24 + 1 unequal charges on the sphere S³ with the inverse-cube repulsion 1/r³

25 classical particles lie on the unit sphere in ℝ⁴: 24 of kind A with charge q = 1 and 1 of kind B with charge q = 6. A pair at chord distance r has the energy qq′ times 1/r³. Enclose the lowest total energy E₀.

Bounds are rounded outwards (lower ones down, upper ones up). Unless stated otherwise, gaps come from the printed bounds, and shares of the gap are rounded so that they add up.

With t = x·y = 1 − r²/2, two unit charges have f(t) = 1/(2 − 2t)^(3/2). The zonal polynomials of S³ are P₁ = t, P₂ = (4t² − 1)/3, P₃ = 2t³ − t, P₄ = (16t⁴ − 12t² + 1)/5, … By the addition theorem, Σ_ij z_i z_j P_k(t_ij) ≥ 0 for any weights z.

First take z = q. Then any h = Σ c_k P_k ≤ f with c₁, c₂, … ≥ 0 gives E₀ ≥ [900c₀ − 60h(1)]/2, as Σq = 30 and Σq² = 60. That is the Delsarte–Yudin problem for M = 15 equal particles. If their low multipoles vanished, a particle's partners would have Σ t^j = M⟨t^j⟩ − 1, with the uniform average ⟨t^j⟩, that is −1, 2.75, −1, 0.875, −1, … The best h of degree m touches f at the nodes t of their Gauss or Radau rule, with weights w, and proves 30 Σ w f. The table uses the unrounded t and w.
m | t (w) | f(t) | lower bound
1 | −1/14 (14) | 0.3188 | 133.8
2 | −1 (2.54), 0.135 (11.46) | 0.1250, 0.4392 | 160.4
3 | −0.594 (5.76), 0.294 (8.24) | 0.1756, 0.5965 | 177.7
4 | −1 (0.3), −0.544 (5.76), 0.306 (7.94) | 0.1250, 0.1842, 0.6118 | 178.7

A single h touches f at the same t for all pairs, whatever their charges. Instead give pairs of the kinds a and b their own h_ab = c_ab + Σ G_k[a, b] P_k ≤ f. If the matrices G_k are positive semidefinite, each multipole term T_k = ½ Σ_ij q_i q_j G_k[a_i, a_j] P_k(t_ij) is nonnegative, and E is a constant plus Σ_pairs qq′(f − h_ab) + Σ T_k. A certificate of degree 4, checked in interval arithmetic, is
h_AA = 0.6539 + 1.219 P₁ + 1.183 P₂ + 0.806 P₃ + 0.313 P₄
h_AB = 0.5147 + 0.738 P₁ + 0.491 P₂ + 0.17 P₃ − 0.007 P₄
The lone B has no pair of its own, and G_k[B, B] = 0.447, 0.204, 0.036, 0.001. The G_k pass an exact positivity test, with determinants 0.00025, 0.00025, 0.00012, 0.00026. The constant is qq′c_ab for each pair, less ½q² Σ_k G_k[a, a] for each particle:
E₀ ≥ 276 × 0.6539 + 144 × 0.5147 − 12 × 3.521 − 18 × 0.688 = 199.9572.

Semidefinite programs give the best certificates. The middle columns are the dual optimum's nearest shell with at least 0.05 partners, as t (partners), and are uncertified.
degree | A around A | A around B | lower bound | seconds
1 | −0.012 (23) | −0.173 (24) | 135.8 | 0.09
2 | 0.221 (18.6) | −0.023 (20.35) | 165.7 | 0.1
4 | 0.49 (10.07) | 0.145 (15.1) | 200.13 | 0.2
5 | 0.521 (8.73) | 0.21 (12.91) | 203.93 | 0.3
6 | 0.521 (8.73) | 0.21 (12.91) | 203.93 | 0.3
10 | 0.526 (8.49) | 0.213 (12.81) | 204.26 | 0.5
18 | 0.526 (8.49) | 0.213 (12.81) | 204.26 | 0.8

The best of 800 numerical descents has its nearest pairs in these ranges (up to four in a row).
pairs | t (partners) | energy of all such pairs
A around A | 0.6 to 0.45 (7.25), 0.39 to 0.33 (1.17), 0.22 to 0.15 (0.83), 0.07 to −0.62 (10.92) | 153.9941
A around B | 0.26 to 0.18 (13), −0.5 to −0.54 (10), −1 (1) | 51.5462
So 204.26 ≤ E₀ ≤ 205.55. Relative to the upper bound, the gap is 13% with a single h of degree 4, and with matrices 34% at degree 1, 19% at 2, 2.6% at 4, 0.79% at 5, 0.79% at 6, 0.63% at 10 and 0.63% at 18.

From unrounded values, the last gap comes from f − h on AA pairs (65%), T₄ (16%), T₉ (11%), T₃ (3%) and other terms, each no larger (5% in all). In the degree-18 certificate, the top eigenvectors of G₁, G₂, …, times the charges, weight a B 3.48, 2.3, 1.07, −0.21, −1.17 times as much as an A, against the charge ratio 6.